A two-dimensional donor with Rashba and Dresselhaus couplings, in an in-plane Zeeman field

In effective atomic units, H = ½p² + 1.25σ_xp_y − 0.75σ_yp_x − σ_x − 1/r, with Pauli matrices σ. The Rashba and Dresselhaus constants are 1 and 0.25, with x along [110]. Enclose E, the second level with even parity under x → −x combined with σ_x, in the 2D continuum.

Bounds, including intermediate ones, are rounded outwards (lower ones down, upper ones up). Gaps and percentages come from the printed numbers.

Without the attraction, H₀ has the lowest band ½p² − √((1.25p_y − 1)² + (0.75p_x)²). At its minimum the spin lies along the field, and the energy is E₀ = −1.25²/2 − 1 = −57/32. Below, a label (m, spin) stands for its normalized projection on the mirror sector, so that m = 0 with ↑ has the spinor (|↑⟩ + |↓⟩)/√2.

Giving 0.17p² to the attraction puts its second level in this sector, n = 3/2, at −(2/9)/0.34. Then the band of H₀ − 0.17p² starts at −1.25²/1.32 − 1 ≥ −2.1838. Together, E ≥ −2.8374.

To prove E ≥ ε, show that H − ε has at most one negative eigenvalue. For a share t of the kinetic energy, write H − ε = [t(p² + λ²)/2 − 1/r] + W. The bracket is diagonal in the Sturmians, which are Coulomb functions with the common exponent λ and ⟨1/r⟩ = 1. Its entries are tλn − 1, with n = radial nodes + |m| + ½, so only the first few are negative. If W ≥ 0, then W ≥ WP(PWP)⁻¹PW for any projector P (Aronszajn), and with P on a few Sturmians that leaves a finite matrix.

Now P takes all Sturmians with n ≤ N. The upper bound is Rayleigh–Ritz's in the same shells, with its own λ, and both are checked in interval arithmetic.
N | functions | λ | t | lower | upper | gap/binding | seconds, given λ
3/2 | 4 | 1.8 | 0.26 | −2.50 | −1.22 | 5.1 | 0.01
5/2 | 9 | 1.8 | 0.2 | −2.31 | −1.65 | 2.6 | 0.01
9/2 | 25 | 1.5 | 0.162 | −2.119 | −1.934 | 0.74 | 0.01
13/2 | 49 | 1.5 | 0.133 | −2.052 | −2.006 | 0.18 | 0.02
19/2 | 100 | 1.5 | 0.124 | −2.0334 | −2.0285 | 0.020 | 0.03
27/2 | 196 | 1.5 | 0.123 | −2.031054 | −2.030902 | 6.1e-4 | 0.08
39/2 | 400 | 1.5 | 0.123 | −2.03098366 | −2.03098310 | 2.2e-6 | 0.3
49/2 | 625 | 1.5 | 0.12 | −2.0309834183 | −2.0309834136 | 1.9e-8 | 0.5
The binding energy obeys 0.2497334136 ≤ E₀ − E ≤ 0.2497334183, and relative gaps use its lower end. The earlier lower bound falls short of the best upper one by 323% (shared kinetic energy).

Keeping only the lowest angular momenta, at N = 27/2 and the same λ, with t searched afresh:
max abs(m) | its weight in ψ at N = 49/2 (uncertified) | lower | upper
0 | 0.0860 | −2.93 | −1.22
1 | 0.1752 | −2.41 | −1.78
2 | 0.2565 | −2.21 | −1.941
3 | 0.2145 | −2.120 | −1.989
4 | 0.1353 | −2.088 | −2.006

The best Ritz function's moments (uncertified) are ⟨1/r⟩ ≈ 0.497, ⟨r⟩ ≈ 3.06, ⟨σ_xp_y⟩ ≈ −1.23, ⟨σ_yp_x⟩ ≈ 0.0864 and ⟨σ_x⟩ ≈ 0.984.

Other levels, bounded the same way:
sector | level | lower | upper | level − E ≥ | ≤
odd mirror parity | 1 | −2.23996 | −2.23993 | −0.20898 | −0.20894
even mirror parity | 1 | −3.90707 | −3.90696 | −1.87609 | −1.87597

Varying a factor on the coupling:
factor | E₀ | binding at least | at most
0.3 | −137/128 | 0.22573 | 0.22574
0.7 | −177/128 | 0.23862 | 0.23863
1 | −57/32 | 0.24973 | 0.24974
1.4 | −81/32 | 0.26156 | 0.26163